Weighted cluster bounds for the attractive Hubbard model on a chain with triangles, four-rings and five sites per cell at n = 6/5

Spin-½ electrons move on an infinite one-dimensional lattice with sites A, B, C, D and E in each cell. Each cell's bonds, with the far end's cell offset in brackets, are of four types:
  α: A–C, A–D, B–C, B–D
  β: A–E, B–E
  γ: C–D
  δ: E–E(1)
Coordination numbers are 3 for A, B, C and D, and 4 for E.

  H = −Σ_bonds t T_ij + Σ_sites U d_i,

with T_ij = Σ_σ (c†_iσ c_jσ + h.c.), n_i = n_i↑ + n_i↓ and d_i = n_i↑ n_i↓. Here t = 1 and U = −1. There are n = 6/5 electrons per site, or 6 per cell, and e is the ground-state energy per site. How well do clusters of 2 to 8 sites, and stars, bound e from below?

Bounds are rounded outwards (lower ones down, upper ones up), and levels are rounded down unless marked “about”. Unless stated otherwise, gaps and percentages come from the printed numbers.

Single bonds. Sharing each site's terms equally among its bonds writes H − μ Σ n_i, with μ = 2.2, as a sum of two-site operators h.
  α, 4 per cell (1 = A, 2 = C): h = −T_12 − (1/3)(d_1 + d_2) − (11/15)(n_1 + n_2). With N = 0 to 4 electrons the lowest levels are 0, −26/15, −49/30 − (1/6)√145 ≥ −3.6403, −53/15 and −3.6.
  β, 2 per cell (1 = A, 2 = E): h = −T_12 − (1/3) d_1 − 0.25 d_2 − (11/15) n_1 − 0.55 n_2. The levels are 0, −1.6459, −3.4491, −133/60 − (1/15)√229 ≥ −3.2256 and −3.15.
  γ, 1 per cell (1 = C, 2 = D): the same h as α.
  δ, 1 per cell (1 = E, 2 = E): h = −T_12 − 0.25(d_1 + d_2) − 0.55(n_1 + n_2). The levels are 0, −1.55, −1.225 − 0.125√257 ≥ −3.2290, −2.9 and −2.7.
A cell has ⟨Σ n_i⟩ = 6, so e ≥ [4 × (−3.6403) + 2 × (−3.4491) − 3.6403 − 3.229 + 2.2 × 6]/5 ≥ −3.0258.

Stars. Give each site its own terms, with μ = −0.2, and half of each of its bonds. Its neighbours then enter through a single orbital 2, with hopping ½√(Σt²).
  A and B: Σt² = 3 × 1², so h = −√0.75 T_12 − d_1 + 0.2 n_1, with lowest levels 0, 0.1 − 0.2√19 ≥ −0.7718, −1.8338, −0.2 − 0.1√91 ≥ −1.1540 and −0.6 for N = 0 to 4.
  C and D: Σt² = 3 × 1², so h = −√0.75 T_12 − d_1 + 0.2 n_1, with lowest levels 0, 0.1 − 0.2√19 ≥ −0.7718, −1.8338, −0.2 − 0.1√91 ≥ −1.1540 and −0.6 for N = 0 to 4.
  E: Σt² = 4 × 1², so h = −T_12 − d_1 + 0.2 n_1, with lowest levels 0, 0.1 − 0.1√101 ≥ −0.9050, −2.0940, −0.2 − 0.2√29 ≥ −1.2771 and −0.6 for N = 0 to 4.
So e ≥ [2 × (−1.8338) + 2 × (−1.8338) − 2.0940 − 0.2 × 6]/5 ≥ −2.1259.

Upper bounds come from trial states. Uncorrelated sites, filled at random so as to minimize just the on-site terms, have energy −0.6. A Hartree–Fock state with no appreciable local spins and about equal densities on equivalent sites gives e ≤ −1.7139. Matrix-product states of bond dimension 16, 40 and 100 give e ≤ −1.7133, −1.7254 and −1.7261. A gap is the distance from a lower bound to −1.7261, relative to the energy −0.6 + 1.7261 = 1.1261 gained over the uncorrelated sites.

Anderson's clusters. Averaging a ground state over the lattice's symmetries keeps its energy and gives equivalent terms equal means. The equivalent sites are A ~ B and C ~ D. So if a cluster operator h has the same total coefficient, for each type of term, as one cell of H − μ Σ n_i, then 5e − 6μ = ⟨h⟩, which is at least the lowest level λ of h over all sectors of particle number and Sᶻ. Each bound has its own best μ, and a cluster's means refer to a mixture of the lowest states of h with the right density. Several clusters (I, II, …) may share h, and then their λ add. In equal sharing, each of them counts once for every symmetric copy that it has per cell. The table gives the lower bound on e when each total is shared equally, and when the shares are optimized. Sites are named by position, so B1 is site B of cell 1.
row | sites | shape | bonds | largest sector | equal weights | optimized | gap | seconds
(a) | A0 C0 D0; A0 E0 E1 | triangle; path | 2α 1γ; 1β 1δ | 9 | −2.4222 | −2.2393 | 46% | 0.1
(b) | A0 C0 D0 E0; A0 B0 E0 E1 | triangle, one dangling site; star | 2α 1β 1γ; 2β 1δ | 36 | −2.3094 | −1.9933 | 24% | 0.1
(c) | A0 C0 D0 E0 E1 | triangle, two dangling sites | 2α 1β 1γ 1δ | 100 | −1.9959 | −1.9759 | 22% | 0.1
(d) | A0 B0 C0 D0 E0 E1 | two triangles, two 4-rings, one dangling site | 4α 2β 1γ 1δ | 400 | −1.8026 | −1.7922 | 5.9% | 0.2
(e) | A0 B0 C0 D0 E0 A1 E1 | two triangles, two 4-rings, two dangling sites | 4α 3β 1γ 1δ | 1225 | −1.8784 | −1.7921 | 5.9% | 0.7
(f) | E0 A1 B1 C1 D1 E1 E2 | two triangles, two 4-rings, two dangling sites | 4α 2β 1γ 2δ | 1225 | −1.7812 | −1.7553 | 2.6% | 0.7
(g) | A0 B0 C0 D0 E0 A1 B1 E1 | two triangles, two 4-rings, three dangling sites | 4α 4β 1γ 1δ | 4900 | −1.9136 | −1.7918 | 5.8% | 3
(h) | A0 E0 A1 B1 C1 D1 E1 E2 | two triangles, two 4-rings, three dangling sites | 4α 3β 1γ 2δ | 4900 | −1.8377 | −1.7530 | 2.4% | 3
With equal weights (e), (g) and (h) each lose to some smaller cluster. Optimized, (f) with 7 sites beats every equal-weight row.

Number the sites as listed, from 1. Row (a) has bonds α 12 13, γ 23 in I and β 12, δ 23 in II. Its optimized weights, at μ = 0.48, round to
  h on I = −4(T_12 + T_13)/2 − T_23 − 1.25 d_1 − 2(d_2 + d_3)/2 − 1.14 n_1 − 0.96(n_2 + n_3)/2.
  h on II = −2 T_12 − T_23 − 0.75 d_1 − 1.05 d_2 + 0.05 d_3 + 0.18 n_1 − 0.49 n_2 + 0.01 n_3.
With 0, 1, 2, … electrons the lowest levels are about 0.00, −4.14, −8.739, −8.48, −8.746, −7.84, −7.45 on I; 0.00, −2.43, −5.327, −5.329, −5.334, −3.69, −2.35 on II. The proved minima give e ≥ [−8.7459 − 5.3338 + 0.48 × 6]/5 ≥ −2.2400. A separate certificate, not shown, has less rounded coefficients, and its own minima over all particle numbers give −2.2393.

Row (c) has bonds α 12 13, β 14, γ 23, δ 45. Its optimized weights, at μ = 0.4, round to
  h = −4(T_12 + T_13)/2 − 2 T_14 − T_23 − T_45 − 2 d_1 − 2(d_2 + d_3)/2 − 1.35 d_4 + 0.35 d_5 − 0.8 n_1 − 0.8(n_2 + n_3)/2 + 0.19 n_4 − 0.59 n_5.
The levels are about 0.00, −4.40, −9.42, −10.78, −12.283, −12.277, −12.280, −12.275, −12.259, −10.39, −9.00. The proved minimum gives e ≥ [−12.2833 + 0.4 × 6]/5 ≥ −1.9767. A separate certificate with less rounded coefficients gives −1.9759.

Row (d) has bonds α 13 14 23 24, β 15 25, γ 34, δ 56. Its optimized weights, at μ = 0.36, round to
  h = −4(T_13 + T_14 + T_23 + T_24)/4 − 2(T_15 + T_25)/2 − T_34 − T_56 − 2(d_1 + d_2)/2 − 2(d_3 + d_4)/2 − 1.37 d_5 + 0.37 d_6 − 0.72(n_1 + n_2)/2 − 0.72(n_3 + n_4)/2 + 0.23 n_5 − 0.59 n_6.
The levels are about 0.00, −3.20, −6.63, −7.98, −9.46, −10.04, −11.120, −11.121, −11.121, −11.097, −11.103, −9.72, −8.60. The proved minimum gives e ≥ [−11.1212 + 0.36 × 6]/5 ≥ −1.7923. A separate certificate with less rounded coefficients gives −1.7922.

Row (h) has bonds α 35 36 45 46, β 12 37 47, γ 56, δ 27 78. In its certificate, at μ = 0.38, h is the sum over rows of the coefficient times the average of the operators.
operators | equal share | mean at equal shares (uncertified) | optimized coefficient, rounded
T_ij on β bonds, total −2:
  T_12 | 1/3 | 1.36 | −0.03
  T_37, T_47 | 2/3 | 0.78 | −1.97
T_ij on δ bonds, total −1:
  T_27 | 1/2 | 1.14 | −0.51
  T_78 | 1/2 | 0.50 | −0.49
d_i on A and B, total −2:
  d_1 | 1/3 | 0.64 | 0.03
  d_3, d_4 | 2/3 | 0.53 | −2.03
d_i on E, total −1:
  d_2 | 1/3 | 0.21 | −0.08
  d_7 | 1/3 | 0.46 | −0.9
  d_8 | 1/3 | 0.90 | −0.02
n_i on A and B, total −0.76:
  n_1 | 1/3 | 1.58 | −0.02
  n_3, n_4 | 2/3 | 1.44 | −0.74
n_i on E, total −0.38:
  n_2 | 1/3 | 0.86 | −0.11
  n_7 | 1/3 | 1.34 | −0.15
  n_8 | 1/3 | 1.89 | −0.12
The terms that leave no choice add −4(T_35 + T_36 + T_45 + T_46)/4 − T_56 − 2(d_5 + d_6)/2 − 0.76(n_5 + n_6)/2.
The levels are about 0.00, −3.22, −6.67, −7.72, −9.06, −9.65, −10.75, −10.88, −11.025, −11.045, −11.044, −11.053, −11.052, −11.042, −11.023, −9.80, −8.80. The proved minimum gives e ≥ [−11.0527 + 0.38 × 6]/5 ≥ −1.7546. A separate certificate with less rounded coefficients gives −1.7530. Equal weights let ⟨n_8⟩ exceed ⟨n_2⟩ by 1.03, and the optimum brings both to about 1.32.

Reweighting (h) gains 0.0847, or 76% of its gap at equal weights. By the unrounded bounds of separate runs, reweighting only d_i gives 42% of that gain, only n_i gives 37% and only T_ij gives 29%. Reweighting all but d_i gives 76%, all but n_i gives 96% and all but T_ij gives 46%.

The gap 0.0269 of (h) splits among the terms of H by the difference of their uncertified means:
term | coefficient per site | mean in the bound | in the best trial state | part of the gap
T_ij on α bonds | −0.8 | 0.734 | 0.659 | 0.060
T_ij on β bonds | −0.4 | 0.867 | 0.938 | −0.028
T_ij on γ bonds | −0.2 | 1.156 | 1.509 | −0.071
T_ij on δ bonds | −0.2 | 0.860 | 0.536 | 0.065
d_i on A and B | −0.4 | 0.562 | 0.586 | −0.010
d_i on C and D | −0.4 | 0.251 | 0.189 | 0.025
d_i on E | −0.2 | 0.453 | 0.524 | −0.014

Result: −1.7530 ≤ e ≤ −1.7261, a gap of 2.4%. The lower bound comes from the separate certificate for row (h). The best mean-field energy found, −1.7139, is too high by 0.0122 to 0.0391.